Density-matrix bounds for H₂PPH⁺ as the orbital space grows

The model geometry is planar Cs, with these bond lengths in Å: P1–P2 2.00; P1–H1 1.43; P2–H2 1.41; P2–H3 1.40. Angles: H2–P2–P1 127°, H3–P2–P1 120°, H1–P1–P2 90°. Dihedral: H2–P2–P1–H1 0°. H(M) is the Coulomb Hamiltonian of 10 electrons in the 5 highest filled orbitals of restricted Hartree–Fock/cc-pVDZ and the first M − 5 of their MP2 natural virtual orbitals, with 11 inner orbitals (9 a′, 2 a″) kept full. This finite model is defined by its integrals in double precision, and its lower bounds say nothing about the continuum.

Orbitals (Cs labels; main atomic weights; outer means beyond the valence shells):
1 (a′): σ(P–H); P1 3s 30%, P2 3s 18%, P2 3p 16%
2 (a′): σ(P2–H2, P2–H3); P2 3p 48%, H2 1s 24%
3 (a′): σ(P–P, P–H); P1 3p 33%, P2 3p 27%, H1 1s 21%
4 (a′): nonbonding; P1 3p 57%, P1 3s 20%
5 (a″): π(P1–P2); P2 3p 60%, P1 3p 38%
6 (a″): π*(P1–P2); P1 3p 60%, P2 3p 38%
7 (a′): σ*(P1–P2); P1 3p 46%, P2 3s 16%, P2 3p 13%, non-valence 10%
8 (a′): partly outer
9 (a′): σ*(P1–H1); H1 1s 30%, P1 3p 23%, P2 3s 9%, non-valence 19%
10 (a′): σ*(P–P, P–H); P2 3p 26%, H2 1s 12%, P1 3p 10%, non-valence 29%
11 (a″): outer

E(M) is its lowest singlet eigenvalue, in millihartree (mEh) from the Hartree–Fock determinant Φ, at −682.9097 hartree. How tight are the lower bounds at M = 6, 7, 8, 9, 10 and 11, and does a bound for one space hold in the next?

Energy bounds are rounded outwards (lower ones down, upper ones up), and the tabulated MP2, CCSD and CCSD(T) energies towards E. The gaps and percentages that follow come from the printed numbers, and are rounded up where marked ≤.

⟨H⟩ is linear in the one- and two-electron density matrices (the moments), so its minimum under conditions that every state obeys is a lower bound, here certified in interval arithmetic. The minimizing moments are called the optimum. With annihilators a, occupations n = a†a and their total N, ⟨B†B⟩ ≥ 0 for any linear combination B of monomials aa (D), a†a† (Q) or a†a (G). For aaa (T1) or a†aa (T2), the three-electron terms cancel in ⟨B†B + BB†⟩ ≥ 0. The moments are spin-invariant, and obey the sum rules ⟨X(N − 10)⟩ = ⟨XS_z⟩ = 0 for X = 1 or a†a.

The MP2 occupations of orbitals 6 to 11 are 0.053, 0.029, 0.019, 0.016, 0.015, 0.012. Full CI gives the trial states Ψ, which are numerically exact.
M | determinants | totally symmetric singlet functions | distinct moments | E ≤
6 | C(6,5)² = 36 | 13 | 204 | −24.5458
7 | C(7,5)² = 441 | 106 | 365 | −42.5066
8 | C(8,5)² = 3,136 | 616 | 616 | −55.712
9 | C(9,5)² = 15,876 | 2,744 | 990 | −72.213
10 | C(10,5)² = 63,504 | 9,996 | 1,526 | −87.59
11 | C(11,5)² = 213,444 | 30,744 | 2,041 | −101.91

Lower bounds, each with its gap over the correlation energy −E(M) and its seconds (– was not run):
M | DQ | DQG | DQG+T1 | DQG+T1+T2
6 | −24.5459 (≤ 0.00041%, 0.08) | −24.5459 (≤ 0.00041%, 0.2) | −24.5459 (≤ 0.00041%, 0.3) | −24.5459 (≤ 0.00041%, 0.9)
7 | −115.2 (171%, 0.1) | −44.93 (5.7%, 0.3) | −43.956 (3.4%, 0.6) | −42.5572 (0.12%, 3.0)
8 | −266 (377%, 0.4) | −64.09 (15%, 0.6) | −60.18 (8.0%, 1.5) | −55.957 (0.44%, 10)
9 | −422 (484%, 0.7) | −90.99 (26%, 1.4) | −80.09 (11%, 3.5) | −72.716 (0.70%, 34)
10 | −1007 (1050%, 2.1) | −119.6 (37%, 3.4) | −99.70 (14%, 8.7) | –
11 | −1094 (973%, 5.9) | −139.8 (37%, 6.9) | −118.36 (16%, 19) | –
At M = 6 there are only two holes, for which Q is exact.

At M = 7 (moments are uncertified), the DQG optimum violates T2, for example on orbitals 5 [π(P1–P2)], 6 [π*(P1–P2)] and 7 [σ*(P1–P2)]. Take B₁ = a†₅↓a₇↑a₆↑, B₂ = a†₆↓a₇↑a₅↑, B₃ = a†₇↓a₆↑a₅↑ and B₄ = a†₆↓a₇↑a₆↑ (braces are anticommutators).
rounded mean of | Ψ | DQG
{B₁†, B₁} = (1−n₅↓)n₆↑n₇↑ + n₅↓(1−n₆↑)(1−n₇↑) = n₅↓ − n₅↓n₆↑ − n₅↓n₇↑ + n₆↑n₇↑ | 0.9376 | 0.9382
{B₂†, B₂} = n₅↑(1−n₆↓)n₇↑ + (1−n₅↑)n₆↓(1−n₇↑) | 0.0441 | 0.0454
{B₃†, B₃} = n₅↑n₆↑(1−n₇↓) + (1−n₅↑)(1−n₆↑)n₇↓ | 0.0047 | 0.0041
{B₄†, B₄} = n₆↑(1−n₆↓)n₇↑ + (1−n₆↑)n₆↓(1−n₇↑) | 0.0044 | 0.0034
{B₁†, B₂} = −[n₇↑ + (1−n₇↑)]a†₆↑a†₆↓a₅↓a₅↑ = −a†₆↑a†₆↓a₅↓a₅↑ | 0.1876 | 0.1953
{B₁†, B₃} = [n₆↑ + (1−n₆↑)]a†₇↑a†₇↓a₅↓a₅↑ = a†₇↑a†₇↓a₅↓a₅↑ | −0.0226 | −0.0227
{B₁†, B₄} = −[n₆↑n₇↑ − (1−n₆↑)(1−n₇↑)]a†₆↓a₅↓ = (1 − n₆↑ − n₇↑)a†₆↓a₅↓ | −0.0283 | −0.0276
{B₂†, B₃} = −[n₅↑ + (1−n₅↑)]a†₇↑a†₇↓a₆↓a₆↑ = −a†₇↑a†₇↓a₆↓a₆↑ | −0.0087 | −0.0084
{B₂†, B₄} = [(1−n₆↓)n₇↑ − n₆↓(1−n₇↑)]a†₅↑a₆↑ = −(n₆↓ − n₇↑)a†₅↑a₆↑ | −0.0066 | −0.0080
{B₃†, B₄} = [n₆↑ + (1−n₆↑)]a†₅↑a†₆↓a₇↓a₇↑ = a†₅↑a†₆↓a₇↓a₇↑ | 0.0010 | −0.0005
For B = B₁ − 6B₂ − 6B₃ − 5B₄, the last column gives ⟨B†B + BB†⟩ = 0.9382 + 36×0.0454 + 36×0.0041 + 25×0.0034 − 12×0.1953 + 12×0.0227 + 10×0.0276 − 72×0.0084 − 60×0.0080 − 60×0.0005 = −0.1048, against 0.1450 in Ψ. Alone, this 4×4 block gains next to nothing.

At M = 8, the DQG optimum violates T1, for example on orbitals 3 [σ(P–P, P–H)], 4 [nonbonding], 5 [π(P1–P2)], 6 [π*(P1–P2)] and 7 [σ*(P1–P2)]. Take B₁ = a₅↓a₄↑a₃↑, B₂ = a₇↑a₆↑a₄↓ and B₃ = a₇↑a₆↓a₄↑, with {B₁†, B₂} = 0.
rounded mean of | Ψ | DQG
{B₁†, B₁} = n₃↑n₄↑n₅↓ + (1−n₃↑)(1−n₄↑)(1−n₅↓) = 1 − n₃↑ − n₄↑ − n₅↓ + n₃↑n₄↑ + n₃↑n₅↓ + n₄↑n₅↓ | 0.9401 | 0.9394
{B₂†, B₂} = n₄↓n₆↑n₇↑ + (1−n₄↓)(1−n₆↑)(1−n₇↑) | 0.0062 | 0.0042
{B₃†, B₃} = n₄↑n₆↓n₇↑ + (1−n₄↑)(1−n₆↓)(1−n₇↑) | 0.0044 | 0.0029
{B₁†, B₃} = −[n₄↑ + (1−n₄↑)]a†₃↑a†₅↓a₇↑a₆↓ = −a†₃↑a†₅↓a₇↑a₆↓ | −0.0395 | −0.0532
{B₂†, B₃} = [n₇↑ + (1−n₇↑)]a†₄↓a†₆↑a₆↓a₄↑ = a†₄↓a†₆↑a₆↓a₄↑ | 0.0007 | 0.0022
For B = B₁ − 5B₂ + 13B₃, the last column gives ⟨B†B + BB†⟩ = 0.9394 + 25×0.0042 + 169×0.0029 − 26×0.0532 − 130×0.0022 = −0.1347, against 0.7207 in Ψ. Alone, this 3×3 block gains next to nothing.

At M = 8, the DQG optimum violates T2, for example on orbitals 3 [σ(P–P, P–H)], 5 [π(P1–P2)], 6 [π*(P1–P2)], 7 [σ*(P1–P2)] and 8 [partly outer]. Take B₁ = a†₅↓a₈↑a₇↑ and B₂ = a†₆↓a₈↑a₃↑.
rounded mean of | Ψ | DQG
{B₁†, B₁} = (1−n₅↓)n₇↑n₈↑ + n₅↓(1−n₇↑)(1−n₈↑) = n₅↓ − n₅↓n₇↑ − n₅↓n₈↑ + n₇↑n₈↑ | 0.9393 | 0.9396
{B₂†, B₂} = n₃↑(1−n₆↓)n₈↑ + (1−n₃↑)n₆↓(1−n₈↑) | 0.0055 | 0.0019
{B₁†, B₂} = [n₈↑ + (1−n₈↑)]a†₆↓a†₇↑a₅↓a₃↑ = a†₆↓a†₇↑a₅↓a₃↑ | 0.0395 | 0.0532
In the last column the cross term's size exceeds the Cauchy–Schwarz limit √(0.9396×0.0019) = 0.0423. For B = B₁ − 13B₂, ⟨B†B + BB†⟩ = 0.9396 + 169×0.0019 − 26×0.0532 = −0.1225, against 0.8418 in Ψ. Alone, this 2×2 block gives E ≥ −64.07, closing 0.2% of the gap.

At M = 9, the DQG optimum violates T1, for example on orbitals 2 [σ(P2–H2, P2–H3)], 4 [nonbonding], 8 [partly outer] and 9 [σ*(P1–H1)]. Take B₁ = a₉↑a₄↑a₂↑ and B₂ = a₈↑a₄↑a₂↑.
rounded mean of | Ψ | DQG
{B₁†, B₁} = n₂↑n₄↑n₉↑ + (1−n₂↑)(1−n₄↑)(1−n₉↑) = 1 − n₂↑ − n₄↑ − n₉↑ + n₂↑n₄↑ + n₂↑n₉↑ + n₄↑n₉↑ | 0.0043 | 0.0043
{B₂†, B₂} = n₂↑n₄↑n₈↑ + (1−n₂↑)(1−n₄↑)(1−n₈↑) | 0.0039 | 0.0024
{B₁†, B₂} = [n₂↑n₄↑ − (1−n₂↑)(1−n₄↑)]a†₉↑a₈↑ = −(1 − n₂↑ − n₄↑)a†₉↑a₈↑ | −0.0024 | −0.0040
In the last column the cross term's size exceeds the Cauchy–Schwarz limit √(0.0043×0.0024) = 0.0032. For B = B₁ + B₂, ⟨B†B + BB†⟩ = 0.0043 + 0.0024 − 2×0.0040 = −0.0013, against 0.0034 in Ψ. Alone, this 2×2 block gains next to nothing.

The best bounds enclose the fall in E at each step. The last two columns name the first trial state that lies below the smaller space's lower bound.
step | at least | at most | undercuts DQG | undercuts DQ
6 → 7 | −24.5459 − (−42.5066) = 17.9607 | −24.5458 − (−42.5572) = 18.0114 | M = 7 | M = 7
7 → 8 | −42.5572 − (−55.712) = 13.1548 | −42.5066 − (−55.957) = 13.4504 | M = 8 | none here
8 → 9 | −55.957 − (−72.213) = 16.256 | −55.712 − (−72.716) = 17.004 | M = 9 | none here
9 → 10 | −72.716 − (−87.59) = 14.874 | −72.213 − (−99.70) = 27.487 | M = 11 | none here
10 → 11 | −99.70 − (−101.91) = 2.21 | −87.59 − (−118.36) = 30.77 | none here | none here
So a bound does not carry over: the best one for M = 6, 7, 8, 9 or 10 is provably false in the next space.

Floating-point approximations, and the side of E(M) on which the bounds put them:
M | MP2 | CCSD | CCSD(T)
6 | −13.5 above | −24.5459 undecided | −24.5459 undecided
7 | −29.1 above | −41.77 above | −42.23 above
8 | −41.6 above | −54.60 above | −55.39 above
9 | −53.7 above | −70.82 above | −71.79 above
10 | −65.4 above | −85.79 above | −87.05 above
11 | −77.3 above | −99.7 above | −101.23 above
With all 35 virtual orbitals, MP2 gives −191.4.